Quantum free energy of scalar vibrations on the rutile net at T = 1/4

The infinite rutile net has sites A to F in each cell (r₁,r₂,r₃). The bonds are A–B(1,0,0), A–C(0,−1,0), A–D, A–D(0,0,−1), A–E, A–E(0,0,−1), B–F, B–F(0,0,−1), C–F, C–F(0,0,−1), D–F(1,−1,0), E–F and their translates, where a bare letter means cell 0. Each site has one displacement u, with mass 1 and a pinning energy (1/2)u². Bonds have energy ½κ(u − u′)², with κ = 1 on every bond. With ħ and Boltzmann's constant 1, bound W, the excess of the quantum over the classical free energy per mode.

Bounds are rounded outwards (lower ones down, upper ones up), and the gaps between them come from the printed numbers.

W is the mean of g = T ln(sinh y/y), y = 2√x, over the eigenvalues x = ω² of D, the matrix of force constants. As a sum of T ln(1 + x/ν²) over Matsubara frequencies ν, g(x) has derivatives of alternating sign. The absolute entries of D map the site weights (2, 1, 1, 1, 1, 2) to (20, 10, 10, 10, 10, 20), at most 10 times as much, so x ≤ 10, and pinning gives x ≥ 1.

Summing the squares in a row of Dᵏ gives the diagonal of D²ᵏ.
At A and F, D²: 7² + 6×1² = 55; D⁴: 55² + 6×11² + 2×2² + 8×1² = 3767; D⁶: 451² + 4×102² + 2×101² + 2×36² + 8×18² + 4×3² + 10×2² + 24×1² = 270703.
At B, C, D and E, D²: 4² + 3×1² = 19; D⁴: 19² + 3×11² + 2² + 13×1² = 741; D⁶: 109² + 2×102² + 101² + 30² + 13×15² + 2×3² + 5×2² + 12×1² = 46765.

For k = 0, 1, …, the moments mₖ = ⟨xᵏ⟩ begin 1, 5, 31, 223, 5249/3, 43165/3, 121411, 3121189/3. The means of (10 − x)xᵏ begin 5, 19, 87, 1441/3, 9325/3, 67417/3. Those of (x − 1)xᵏ begin 4, 26, 192, 4580/3, 37916/3, 321068/3, and with both factors 14, 68, 1180/3, 2628.

A Gauss, Radau or Lobatto rule replaces the spectrum by a few weighted nodes with the same moments up to order K, fixing none, one or both ends of x's range as nodes. The others are the roots of a polynomial that is orthogonal under the weight which vanishes at those ends. The rule integrates a Hermite interpolant of g, whose remainder has one sign, so rules with a node at 1 give lower bounds and the others upper bounds.
K = 1: Lobatto gives (5/9) g(1) + (4/9) g(10) ≈ 0.0827 + 0.4208, so W ≥ 0.503.
   Gauss gives g(5), so W ≤ 0.571.
K = 2: Radau gives (3/11) g(1) + (8/11) g(13/2) ≈ 0.04058 + 0.50487, so W ≥ 0.5454.
   Radau gives (25/31) g(19/5) + (6/31) g(10) ≈ 0.37188 + 0.18324, so W ≤ 0.5552.
K = 3: Lobatto gives (37/243) g(1) + (343/486) g(34/7) + (23/162) g(10) ≈ 0.02266 + 0.39366 + 0.13441, so W ≥ 0.5507.
   Gauss, from the roots of 3x² − 34x + 77, gives 0.6313 g((17 − √58)/3) + 0.3687 g((17 + √58)/3) ≈ 0.2494 + 0.3033, so W ≤ 0.5527.
K = 4: Radau, from the roots of 69x² − 836x + 2122, gives (81/1355) g(1) + 0.625056 g(3.61965) + 0.315165 g(8.49629) ≈ 0.008895 + 0.277384 + 0.265807, so W ≥ 0.55208.
   Radau, from the roots of 111x² − 1123x + 2336, gives 0.562134 g(2.92690) + 0.36443 g(7.1902) + (81/1103) g(10) ≈ 0.210421 + 0.272433 + 0.069525, so W ≤ 0.55238.
K = 5: Lobatto, from the roots of 993x² − 11301x + 26992, gives 0.044167 g(1) + 0.6017516 g(3.410506) + 0.313943 g(7.97016) + 0.0401379 g(10) ≈ 0.0065723 + 0.2547165 + 0.2528917 + 0.0380002, so W ≥ 0.552180.
   Gauss, from the roots of 243x³ − 3813x² + 17510x − 23536, gives 0.33486 g(2.4347) + 0.3875374 g(4.590450) + 0.27760 g(8.6662) ≈ 0.107787 + 0.207003 + 0.237464, so W ≤ 0.552254.
K = 6: Radau, from the roots of 7197x³ − 131007x² + 737610x − 1252984, gives 0.0331986 g(1) + 0.5433837 g(3.186067) + 0.1903183 g(6.191843) + 0.2330994 g(8.825091) ≈ 0.0049401 + 0.2178195 + 0.1274526 + 0.2019987, so W ≥ 0.552210.
   Radau, from the roots of 4974x³ − 70779x² + 284865x − 328768, gives 0.1870223 g(2.039479) + 0.4939030 g(3.917536) + 0.2935688 g(8.272780) + 0.02550591 g(10) ≈ 0.051911 + 0.233266 + 0.242906 + 0.024147, so W ≤ 0.552230.

Gaps are relative to the last row's midpoint, W ≈ 0.552.
K | W ≥ | W ≤ | gap/W
6 | 0.552210 | 0.552230 | 0.0036%
7 | 0.5522209 | 0.5522257 | 0.00087%
8 | 0.55222386 | 0.55222486 | 0.00018%
9 | 0.55222414 | 0.55222441 | 4.9×10⁻⁵%
These rules and 16 exact moments took 0.1 s. The Wigner–Kirkwood series begins 5/6 − 31/45 + 3568/2835 − 41992/14175 ≈ −1.559, with growing terms from the second on. Over a range of T, K = 8 gives:
T | W ≥ | W ≤
1 | 0.198643 | 0.198644
1/2 | 0.355803 | 0.355804
1/4 | 0.552223 | 0.552225
1/8 | 0.731958 | 0.731969
1/16 | 0.865036 | 0.865058

Doubling the mass of every D changes the moments to 1, 14/3, 57/2, 2447/12, 18995/12, …, and K = 9 then gives 0.51873831 ≤ W′ ≤ 0.51873889. The reduced isotopic partition-function ratio r per D has ln r = 6(W − W′)/T, so 0.803646 ≤ ln r ≤ 0.803667, where Bigeleisen and Mayer's first-order formula gives 1.33.